Dicke model of 4 + 4 qubits with a direct dipole coupling

Qubits with Pauli matrices X, Y, Z form groups of N = 4 and 4, and Σₛ sums over group s. They couple to an untruncated mode through q = a + a† and yₛ = ΣₛXᵢ/√Nₛ. In units of a's quantum,
H = a†a + 0.25Σ₁Zᵢ + Σ₂Zᵢ + 0.3qy₁ + 0.3qy₂ + 0.5y₁y₂.
Enclose the ground energy E over all spin sectors, and ⟨q²⟩.

Bounds are rounded outwards (lower ones down, upper ones up), and product states' energies are rounded up. Gaps come from the printed numbers.

With |A|² = A†A, a†a = |a − a†|²/4 + q²/4 − 1/2, so the commuting coordinates x = (q, y₁, y₂) have the potential xᵀKx/4, with K = [1, 0.6, 0.6; 0.6, 0, 1; 0.6, 1, 0]. The qubits' splittings are Δ = 0.5, 2. If each group were an oscillator (Holstein–Primakoff), the squared frequencies would be the eigenvalues of diag(1, 0.5, 2)(K + diag(0, 0.5, 2)), so z³ − 5.25z² + 3.35z + 0.18 = 0 and z ≈ −0.0498, 0.804, 4.50. A negative root means that ⟨X⟩ = 0 is unstable at large N, so there is no estimate. A product state with ⟨X⟩ = 0.559, −0.212, and each mode in its best Gaussian state, gives E ≤ −5.0186. Ritz's method on 775 permutation-symmetric states about ⟨X⟩ = 0 gives E ≤ −5.1936, a gain of C ≈ 0.175.

From below, subtract |A|²/4 for one operator A on each mode and each qubit, as if the ground state were a Gaussian in x.
For a: A = (a − a†) + 0.94q + 0.37y₁ + 0.19y₂. Its commutator leaves (0.94 − 1)/2 = −0.03.
For a qubit of group 1: A = −icY + 0.84(X − y₁/√4) + (0.22q + 0.48y₁ + 0.25y₂)/√4. Its own X has the weight 0.84 + (0.48 − 0.84)/4 = 0.75, so c = 0.5/0.75 ≈ 0.66667 makes the commutator supply 0.25Z. In the sum over the group, Σ(X − y/√N)² = N − y² and its cross terms cancel, so the group costs 4(c² + 0.84²)/4 ≤ 1.1501.
For a qubit of group 2: A = −icY + 1.45(X − y₂/√4) + (0.26q + 0.57y₁ + 1.41y₂)/√4. Its own X has the weight 1.45 + (1.41 − 1.45)/4 = 1.44, so c = 2/1.44 ≈ 1.3889, and the cost is 4(c² + 1.45²)/4 ≤ 4.0316.
Let W's rows be the linear forms in x that end each A. What is left of K is
K + diag(0, 0.84², 1.45²) − WᵀW = [0.0004, −0.0016, −0.0002; −0.0016, 0.0134, 0.006; −0.0002, 0.006, 0.0158].
That is positive semidefinite, with the nonzero pivots 4.0e-4, 0.0070, 0.012, so E ≥ −0.03 − 1.1501 − 4.0316 = −5.2117.

With more digits, and with parts of W left out:
restriction | lower bound | gap/C | time
no x in the mode's A (adiabatic) | −5.629 | 2.5 | 20 ms
W diagonal | −5.794 | 3.4 | 20 ms
no q in the qubits' A | −5.277 | 0.48 | 10 ms
no y in the mode's A | −5.308 | 0.65 | 10 ms
no restriction | −5.2019 | 0.047 | 10 ms

Re-optimized squares give H + 0.05q² ≥ −5.1422 and H − 0.05q² ≥ −5.2738. Subtracting E ≤ −5.1936 and dividing shows 1.028 ≤ ⟨q²⟩ ≤ 1.604 in the ground state, where a's vacuum has 1.

With one thing changed, and C taken afresh in each row:
change | product state's ⟨X⟩ | its energy | oscillator estimate | E | gap/C
mode–qubit couplings × 0.25 | 0.135, −0.066 | −5.0000 | unstable | [−5.1325, −5.1278] | 0.037
× 0.5 | 0.273, −0.129 | −5.0008 | unstable | [−5.1447, −5.1395] | 0.037
× 0.75 | 0.416, −0.181 | −5.0050 | unstable | [−5.1666, −5.1605] | 0.039
× 1.5 | 0.804, −0.127 | −5.137 | unstable | [−5.360, −5.333] | 0.14
× 2 | 0.954, 0.491 | −5.854 | unstable | [−6.068, −5.978] | 0.73
each N × 4 | 0.559, −0.212 | −20.074 | unstable | [−20.283, −20.257] | 0.14
each N × 20 | 0.559, −0.212 | −100.372 | unstable | [−100.586, −100.508] | 0.57